Euler–Rayleigh sums for a confined well in three dimensions

(a) A particle in three dimensions is kept in r < 1, with ∂ψ/∂n = −ψ at r = 1. It has H = p² − λv, with ħ = 1 and v = 1/r − r. Enclose the coupling λ₁ above which it has a negative level with angular momentum ℓ = 1. Also bound the next such coupling λ₂ with the same symmetry.
(b) As in (a), with ℓ = 2.

Bounds are rounded outwards (lower ones down, upper ones up). Gaps and percentages come from the rounded numbers as printed.

(a) Writing ψ = rYf(r), with Y a spherical harmonic, makes f a radial function in 5 dimensions, with ∇²f = f″ + 4f′/r and weight r⁴. The wall sets f′(1) = −2f(1). The regular solution of −∇²f = λvf is Σ(−λ)ᵏfₖ, with f₀ = 1, and each rⁿ in vfₖ puts rⁿ⁺²/((n + 2)(n + 5)) into fₖ₊₁. With cₖ = fₖ(1) + fₖ′(1)/2, Σ(−λ)ᵏcₖ is entire of order ½ and equals Π(1 − λ/λⱼ). Newton's identities give sₖ = Σλⱼ⁻ᵏ, and sₖ^(−1/k) < λ₁ < sₖ₋₁/sₖ.

Order 1:
  f₁ = r/4 − r³/18
  c₁ = 3/8 − 5/36 = 17/72
  s₁ = c₁ = 17/72
so λ₁ ≥ 4.23.

Order 2:
  f₂ = r²/40 − 11r⁴/1008 + r⁶/972
  c₂ = 1/20 − 11/336 + 1/243 = 2909/136080
  s₂ = c₁s₁ − 2c₂ = 289/5184 − 2909/68040 = 7073/544320
so λ₁ ≥ 8.77 and λ₁ ≤ 18.18.

Order 3:
  f₃ = r³/720 − 181r⁵/201600 + 65r⁷/381024 − r⁹/104976
  c₃ = 1/288 − 181/57600 + 65/84672 − 11/209952 = 2150399/2057529600
  s₃ = c₁s₂ − c₂s₁ + 3c₃ = 120241/39191040 − 49453/9797760 + 2150399/685843200 = 1585813/1371686400
so λ₁ ≥ 9.52 and λ₁ ≤ 11.24.

So 9.52 ≤ λ₁ ≤ 11.24, a gap of 18% of λ₁ itself. Numerically (uncertified) λ₁ ≈ 9.758. On the same scale the lower bounds 4.23, 8.77 and 9.52 miss it by 57%, 10% and 2.4%, and the upper bounds 18.18 and 11.24 by 86% and 15%.

Removing the first term from s₂, which works best, gives λ₂ ≥ (7073/544320 − 1/11.24²)^(−1/2) ≥ 14, against about 24.7 (uncertified).

(b) Writing ψ = r²Yf(r), with Y a spherical harmonic, makes f a radial function in 7 dimensions, with ∇²f = f″ + 6f′/r and weight r⁶. The wall sets f′(1) = −3f(1). The regular solution of −∇²f = λvf is Σ(−λ)ᵏfₖ, with f₀ = 1, and each rⁿ in vfₖ puts rⁿ⁺²/((n + 2)(n + 7)) into fₖ₊₁. With cₖ = fₖ(1) + fₖ′(1)/3, Σ(−λ)ᵏcₖ is entire of order ½ and equals Π(1 − λ/λⱼ).

Order 1:
  f₁ = r/6 − r³/24
  c₁ = 2/9 − 1/12 = 5/36
  s₁ = c₁ = 5/36
so λ₁ ≥ 7.2.

Order 2:
  f₂ = r²/84 − 5r⁴/864 + r⁶/1584
  c₂ = 5/252 − 35/2592 + 1/528 = 1643/199584
  s₂ = c₁s₁ − 2c₂ = 25/1296 − 1643/99792 = 47/16632
so λ₁ ≥ 18.8 and λ₁ ≤ 49.2.

Order 3:
  f₃ = r³/2016 − 107r⁵/302400 + 61r⁷/798336 − r⁹/199584
  c₃ = 1/1008 − 107/113400 + 305/1197504 − 1/49896 = 1211/4276800
  s₃ = c₁s₂ − c₂s₁ + 3c₃ = 235/598752 − 8215/7185024 + 1211/1425600 = 17711/179625600
so λ₁ ≥ 21.6 and λ₁ ≤ 28.7.

So 21.6 ≤ λ₁ ≤ 28.7, a gap of 31% of λ₁ itself. Numerically (uncertified) λ₁ ≈ 22.95. On the same scale the lower bounds 7.2, 18.8 and 21.6 miss it by 69%, 18% and 5.9%, and the upper bounds 49.2 and 28.7 by 114% and 25%.

Removing the first term from s₃, which works best, gives λ₂ ≥ (17711/179625600 − 1/28.7³)^(−1/3) ≥ 26, against about 44.0 (uncertified).